Density-matrix conditions for a seven-site cluster with 12 bonds in the Hubbard model

The seven sites have one orbital each, and the 12 bonds are 1–2–3–4–5, 6–7, 1–3, 1–7, 2–4, 2–5, 2–6, 3–5 and 3–6. The Hamiltonian is H = −t Σ hᵢⱼ + U Σ nᵢ↑nᵢ↓, where hᵢⱼ = Σσ (c†ᵢσ cⱼσ + h.c.) hops along a bond. Here t = 1 and U = 6, so energies are in units of t.

We bound E₀, the lowest energy of this finite lattice model with five electrons and any spin, by minimizing ⟨H⟩ under conditions that every two-electron density matrix obeys. The dual solutions are verified in interval arithmetic.

Bounds are rounded outwards (lower ones down, upper ones up). Gaps, gains and their percentages come from the printed numbers, and those marked ≤ are rounded up.

The one-electron levels are −3.724, −1.279, 0, 0.504, 1 (twice) and 2.499, so five free electrons leave an open shell, with one in the orbital at 0. The best determinant found gives E₀ ≤ −6.225 and a Lanczos vector of spin 1/2 over 735 determinants gives E₀ ≤ −7.101, a correlation energy of 0.876.

Averaged over spin rotations and the eight permutations of the sites that preserve H, the one- and two-electron density matrices have 191 distinct entries, which fix ⟨H⟩ and are tied by ⟨Σnᵢ⟩ = 5 and ⟨c†c(Σnᵢ − 5)⟩ = 0. Condition D asks for ⟨A†A⟩ ≥ 0 for every combination A of products cc, which gives blocks of 28 singlet and 21 triplet pairs. Alone, it lets all 10 electron pairs take the ground state of two electrons with the one-body terms divided by 4. That energy is at least −1.5695 for a singlet and −1.2508 for a triplet, so E₀ ≥ 10×(−1.5695) = −15.6950. This puts 4.52 electrons in one orbital.

Q does the same for c†c†, and G for c†c less a constant, with 49 charge and 49 spin operators. T1 and T2 ask for ⟨A†A + AA†⟩ ≥ 0 with A made of ccc or of c†cc, in which three-electron terms cancel; T2 has 343 spin-½ and 147 spin-3/2 operators. Symmetry splits the blocks further.

conditions | largest block | seconds | E₀ ≥ | gap/correlation energy
DQ | 13 | 0.08 | −8.513 | 161%
DG | 19 | 0.1 | −7.612 | 58%
DQG | 19 | 0.1 | −7.537 | 50%
DQG + T1 | 32 | 0.2 | −7.396 | 34%
DQG + T2 terms within a bond | 28 | 0.1 | −7.528 | 49%
DQG + T2 terms on any two sites | 49 | 0.2 | −7.495 | 45%
DQG + T1 + T2 | 100 | 1.1 | −7.225 | 14%
DQG at Sᶻ = ½, without the spin average | 37 | 0.6 | −7.341 | 27%

The optima found violate the missing conditions by these lowest eigenvalues, for A with a unit vector of coefficients over distinct products of spin orbitals.

optimum | Q (singlet, triplet) | G (charge, spin) | T1 (spin ½, 3/2) | T2 (spin ½, 3/2)
D | −1.3, −1.3 | −0.86, −6.8 | −1.4, −1.4 | −6.8, −6.8
DQ | imposed | −0.16, −0.33 | −0.11, −0.075 | −0.34, −0.37
DG | −0.027, ≥ 0 | imposed | −0.048, −0.016 | −0.076, −0.040
DQG | imposed | imposed | −0.038, −0.0094 | −0.066, −0.040
DQG + T1 | imposed | imposed | imposed | −0.035, −0.029

A most violated T2 operator at the DQG optimum has 6%, 61% and 33% of its weight on one, two and three sites. Of the 0.312 that T1 and T2 gain together, T1 alone brings 45% and T2 within bonds 3%. Taking one block out of DQG lowers its unrounded bound by 1.205 for D's singlets, 0.466 for G's spin block, 0.075 for Q's singlets, 0.055 for G's charge block and 0.013 for D's triplets, and by under 0.001 for Q's triplets. Some of the uncertified optimal moments compare with the symmetry-averaged trial state's as follows.

moment | DQ | DQG | all five | trial state
⟨n₁⟩ | 0.807 | 0.841 | 0.870 | 0.918
⟨n₂⟩ | 0.603 | 0.573 | 0.555 | 0.535
⟨n₄⟩ | 0.703 | 0.659 | 0.637 | 0.605
⟨n₇⟩ | 0.774 | 0.854 | 0.877 | 0.884
⟨n₁↑n₁↓⟩ | 0.013 | 0.025 | 0.036 | 0.046
⟨n₂↑n₂↓⟩ | 0.004 | 0.020 | 0.027 | 0.030
⟨n₄↑n₄↓⟩ | 0.006 | 0.020 | 0.026 | 0.028
⟨n₇↑n₇↓⟩ | 0.013 | 0.020 | 0.030 | 0.035
⟨h₁₂⟩ | 0.563 | 0.539 | 0.533 | 0.512
⟨h₁₇⟩ | 0.901 | 0.764 | 0.741 | 0.747
⟨h₂₃⟩ | 1.011 | 0.971 | 0.981 | 0.992
⟨h₂₄⟩ | 0.669 | 0.688 | 0.710 | 0.743
⟨h₄₅⟩ | 1.113 | 1.027 | 1.036 | 1.058
⟨S₁·S₂⟩ | −0.101 | −0.073 | −0.062 | −0.048
⟨S₁·S₇⟩ | −0.293 | −0.271 | −0.278 | −0.305
⟨S₂·S₃⟩ | −0.317 | −0.163 | −0.152 | −0.144
⟨S₂·S₄⟩ | −0.112 | −0.074 | −0.072 | −0.071
natural occupation 2 | 1.854 | 1.647 | 1.637 | 1.643
natural occupation 3 | 0.652 | 0.799 | 0.863 | 1.000
natural occupation 4 | 0.250 | 0.370 | 0.369 | 0.315

As the electron number N varies, the first three rungs give these lower bounds.

N | best determinant | trial spin | E₀ ≤ | DQ | DG | DQG | last gap/correlation energy
2 | −6.41023 | 0 | −6.77537 | −6.77538 | −6.77538 | −6.77538 | ≤0.01%
3 | −7.194 | 1/2 | −7.736 | −8.107 | −7.802 | −7.792 | 10%
4 | −6.915 | 0 | −8.052 | −8.900 | −8.208 | −8.189 | 12%
5 | −6.225 | 1/2 | −7.101 | −8.513 | −7.612 | −7.537 | 50%
6 | −4.683 | 0 | −5.580 | −7.314 | −6.272 | −6.208 | 70%
7 | −2.940 | 1/2 | −3.402 | −4.994 | −4.079 | −3.980 | 125%